Three proposed lower bounds for three attracting masses, 2, 3 and 9

In the 3D continuum (ħ = 1), three particles with masses 2, 3 and 9 have
H = p₁²/4 + p₂²/6 + p₃²/18 − 1/r₁₂ − 5/r₁₃ − 5/r₂₃.
E is the bottom of the spectrum at zero total momentum.
Test these claims.
(a) The local energy of exp(−0.6r₁₂ − 45r₁₃/11 − 45r₂₃/8) is at least its value for a large triangle, where the 1/r terms vanish and no cosine exceeds 1: E ≥ (−0.6 − 225/11 − 225/8 − 54/11 − 9/2 − 225/22)/4.
(b) Replace each −g/r by its tangent in r², −3g/(2d) + gr²/(2d³), with g/d³ = 20mᵢmⱼ. All six modes then have frequency √280, so E ≥ 3√280 − 1.5·(120^(1/3) + 9000^(1/3) + 13500^(1/3)).
(c) E is concave in the inverse masses and couplings, so they may be replaced by their means, 17/54 and 11/3. Hall and Post's bound then gives E ≥ −(9/8)·(11/3)²/(17/54).

Final and intermediate bounds are rounded outwards (lower ones down, upper ones up) unless marked otherwise, with their coefficients rounded in the safe direction. The gap comes from the printed bounds.

1. A trial state. Any state's mean energy bounds E from above. Put r₁₂ = x + y, r₁₃ = x + z, r₂₃ = y + z, with volume r₁₂r₁₃r₂₃ dx dy dz. For the weight exp(−αx − βy − γz), let Π = αβγ. In units of 1/Π³, the overlap (the integral of 1) is 2(α + β + γ)(αβ + αγ + βγ) − 4Π, and the integral of 1/r₁₂ is 2α²β² + (α + β + γ)Π. By parts, ψ = e^(−F) has ⟨p²⟩ = ⟨∇²F⟩/2. Take ψ = exp(−r₁₂/2 − 2r₁₃ − 3r₂₃).
ψ² has (α, β, γ) = (5, 7, 10), Π = 350 and overlap 2·22·155 − 4·350 = 5420. 1/r₁₂ gives 2·35² + 7700 = 10150, 1/r₁₃ gives 2·50² + 7700 = 12700 and 1/r₂₃ gives 2·70² + 7700 = 17500.
Then p₁² gives (1/2)·10150 + 2·12700 = 30475, p₂² gives (1/2)·10150 + 3·17500 = 57575 and p₃² gives 2·12700 + 3·17500 = 77900. The kinetic energy is (1/4)·30475 + (1/6)·57575 + (1/18)·77900 = 775525/36 and the net attraction is 10150 + 5·12700 + 5·17500 = 161150.
Multiplying the exponents by λ gives ⟨H⟩ ≤ 3.9747λ² − 29.732λ. At λ ≈ 3.740, E ≤ −29.732²/(4·3.9747) ≤ −55.60.

2. A bound that holds. Each of these momenta is conjugate to its pair's separation, and is squared using p₁ + p₂ + p₃ = 0:
k₁₂ = 2p₁/3 − p₂/3, k₁₂² = 2p₁²/3 + p₂²/3 − 2p₃²/9
k₁₃ = 0.9p₁ − p₃/10, k₁₃² = 0.9p₁² − 0.09p₂² + p₃²/10
k₂₃ = 0.8p₂ − p₃/5, k₂₃² = −0.16p₁² + 0.8p₂² + p₃²/5
The kinetic energy is at least 0.0627k₁₂² + 0.269k₁₃² + 0.212k₂₃², term by term:
p₁²: (2/3)·0.0627 + 0.9·0.269 − 0.16·0.212 ≤ 1/4
p₂²: (1/3)·0.0627 − 0.09·0.269 + 0.8·0.212 ≤ 1/6
p₃²: −(2/9)·0.0627 + 0.1·0.269 + 0.2·0.212 ≤ 1/18
As ak² − g/r ≥ −g²/(4a), E ≥ −(1/0.0627 + 25/0.269 + 25/0.212)/4 ≥ −56.71.

3. The claims.
(a) comes to −17.21 (rounded down), and is false: the trial state lies at least 38.39 below it. Those exponents are half the cusp values, so −1/(2r₁₂) − 5/(2r₁₃) − 5/(2r₂₃) is left over and the local energy has no lower bound.
(b) comes to −24.12 (rounded down), and is false: the trial state lies at least 31.48 below it. −1/r is concave in r², so its tangents lie above it, and the number is an upper bound.
(c) comes to −48.05 (rounded down), and is false: the trial state lies at least 7.55 below it. Concavity runs the other way: the symmetric system is the mean of the six relabellings of this one, so its energy is at least E.

Result: −56.71 ≤ E ≤ −55.60. The gap is 2.0% of the trial state's total binding, 55.60.